BeB⁸⁺ at a bond length of 0.25, 2pσ state: a lower bound for an excited state, by cutting at its nodes

An electron moves around two fixed nuclei on the z axis: A, of charge 5, at z = −0.125, and B, of charge 4, at z = 0.125. The boron nucleus is A, not B. The electron's distances are a from A and b from B. In atomic units, without the constant Coulomb energy between A and B,
  H = −∇²/2 + V, with V = −5/a − 4/b.
Use the prolate spheroidal coordinates λ = 4(a + b) and μ = 4(a − b), and let p = λ² − μ², so that λ ≥ 1, −1 ≤ μ ≤ 1 and V = 8μ/p − 72λ/p. The eigenfunctions with angular momentum 0 about the axis can be taken to be a function of λ times a function of μ. E is the energy of the one with no nodes in λ and one node in μ, named here by its united-atom limit. Numerically, E ≈ −11.7021 (computed). The task is to prove E ≥ −11.73 without a basis set.

On functions of λ and μ, 0.03125p(H + 11.73) acts as the sum of
  L = −(λ² − 1)∂²/∂λ² − 2λ∂/∂λ + 0.3665625λ² − 2.25λ and
  M = −(1 − μ²)∂²/∂μ² + 2μ∂/∂μ + 0.25μ − 0.3665625μ².
Let F be L's eigenvalue with no nodes, and G be M's with one node. If −11.73 is replaced by a higher energy, F + G falls, because p > 0, and it vanishes at E. So the claim is that F + G ≥ 0. Numerically F ≈ −1.78062 and G ≈ 1.78636, so the two lower bounds can afford to lose 0.00574 between them.

To bound an eigenvalue with n nodes, cut the range at any n points. Vanishing there is n conditions, so by the min–max principle the eigenvalue is at least the lowest of the pieces' own lowest eigenvalues, for functions that vanish at the cuts. Nothing is lost if the cuts are at the true nodes. By Barta's inequality, a piece's lowest eigenvalue is at least the infimum of w = Lφ/φ, or Mφ/φ, for any smooth φ that is positive inside it. Take φ to be exp(−S) times a factor that vanishes at the cuts, with separate coefficients in S on each piece. Each round works on one variable, and first tries moving its cuts, if any are free to move. If there are none, or that wins back too little of the loss, it adds a term instead. The terms to try are drawn at random from a short list, with some constants sized from the computed mean of λ. They are judged by the total over the pieces, since moving the cuts can share out a gain. Optimized values are only computed. The losses come from the printed numbers, as does the final percentage, which is rounded up.

λ needs no cut.
On λ ≥ 1, with φ = exp(−αλ),
  w = −α²(λ² − 1) + (2α − 2.25)λ + 0.3665625λ².
The best choice is α ≈ 0.350, for which inf w ≈ −2.34.

First cut μ at the node of the united atom's spherical harmonic, μ = 0.
On −1 ≤ μ ≤ 0, with φ = −μ exp(−αμ),
  w = 2α(1 − μ²)/μ + 2 − α²(1 − μ²) + (0.25 − 2α)μ − 0.3665625μ².
The best choice is α ≈ 0.000, for which inf w ≈ 1.38.
On 0 ≤ μ ≤ 1, with φ = μ exp(−αμ),
  w = 2α(1 − μ²)/μ + 2 − α²(1 − μ²) + (0.25 − 2α)μ − 0.3665625μ².
The best choice is α ≈ 0.000, for which inf w ≈ 1.88.

Round 1. The bounds lose 0.56 on F and 0.41 on G, so work on F. The best S is about 0.35λ, for which w is −1.39, −2.11, −2.03, 7.42 and 64.31 at λ = 1.2, 2.2, 4.3, 9.5 and 19.7. Try another term in S:
  term | inf w
  λ² | not tried, as it would send w to −∞ for large λ
  ln(1 + λ) | −1.843
  ln(3 + λ) | −2.001
  ln(λ) | −1.870
  λ³ | not tried, as it would send w to −∞ for large λ
Keep ln(1 + λ), so that S = αλ + β ln(1 + λ).

Round 2. The bounds lose 0.062 on F and 0.41 on G, so work on G. The lowest piece is −1 ≤ μ ≤ 0. A piece's level rises as it shrinks, so adjust the cut numerically, towards equal bounds. Rounded, the new cut is at μ = −0.06, and inf w on the pieces is 1.632 and 1.650.

Round 3. The bounds lose 0.062 on F and 0.15 on G, so work on G. An attempt to move the cut gains little. The piece whose bound is furthest below its own computed level is −0.06 ≤ μ ≤ 1, where the best S is about 0.0603μ, for which w is 2.01, 1.99, 1.92, 1.83 and 1.72 at μ = 0, 0.2, 0.5, 0.7 and 0.9. Try another term in S:
  term | inf w on each piece
  ln(1 + μ²) | 1.7403, 1.7668
  μ² | 1.7682, 1.8001
  1/(2 + μ) | 1.7441, 1.7907
  ln(2 + μ) | 1.7527, 1.7941
Keep μ², which has the highest total, so that S = αμ + βμ².

Round 4. The bounds lose 0.062 on F and 0.018 on G, so work on F. The best S is about 0.6054λ − 0.99 ln(1 + λ), for which w is −1.720, −1.839, −1.746, −1.096 and 0.455 at λ = 1.2, 2.2, 4.3, 9.5 and 19.7. Try another term in S:
  term | inf w
  λ³ | not tried, as it would send w to −∞ for large λ
  ln(λ) | −1.7920
  ln(3 + λ) | −1.7867
Keep ln(3 + λ), so that S = αλ + β ln(1 + λ) + γ ln(3 + λ).

Round 5. The bounds lose 0.0061 on F and 0.018 on G, so work on G. The lowest piece is −1 ≤ μ ≤ −0.06. A piece's level rises as it shrinks, so adjust the cut numerically, towards equal bounds. Rounded, the new cut is at μ = −0.06543, and inf w on the pieces is 1.78604 and 1.78602.

Round 6. The bounds lose 0.0061 on F and 0.00034 on G, so work on F. The best S is about 0.581107λ − 1.527 ln(1 + λ) + 0.98 ln(3 + λ), for which w is −1.7753, −1.7842, −1.7864, −1.4356 and 2.9554 at λ = 1.2, 2.2, 4.3, 9.5 and 19.7. Try another term in S:
  term | inf w
  1/(3 + λ) | −1.78320
  1/(1 + λ) | −1.78131
  λ³ | not tried, as it would send w to −∞ for large λ
Keep 1/(1 + λ), so that S = αλ + β ln(1 + λ) + γ ln(3 + λ) + δ/(1 + λ).

The bounds are now about −1.78131 and 1.78602, whose sum is safely positive. So it is enough to prove F ≥ −1.784 and G ≥ 1.784. On each piece, try subsets of the terms, and keep the fewest that leave room for rounding. Round their coefficients one at a time, optimizing the rest again. With these rounded coefficients, each piece's inequality is one for a polynomial on an interval, and is proved by Bernstein subdivision:
  λ ≥ 1: φ = exp(−S) with S = 0.6λ − 0.81 ln(1 + λ) + 0.56/(1 + λ) gives w ≥ −1.784
  −1 ≤ μ ≤ −0.06543: φ = (−0.06543 − μ) exp(−S) with S = 0.061μ − 0.035μ² gives w ≥ 1.784
  −0.06543 ≤ μ ≤ 1: φ = (0.06543 + μ) exp(−S) with S = 0.061μ − 0.037μ² gives w ≥ 1.784
Hence F + G ≥ 0, and E ≥ −11.73, which is within 0.24% of the computed E.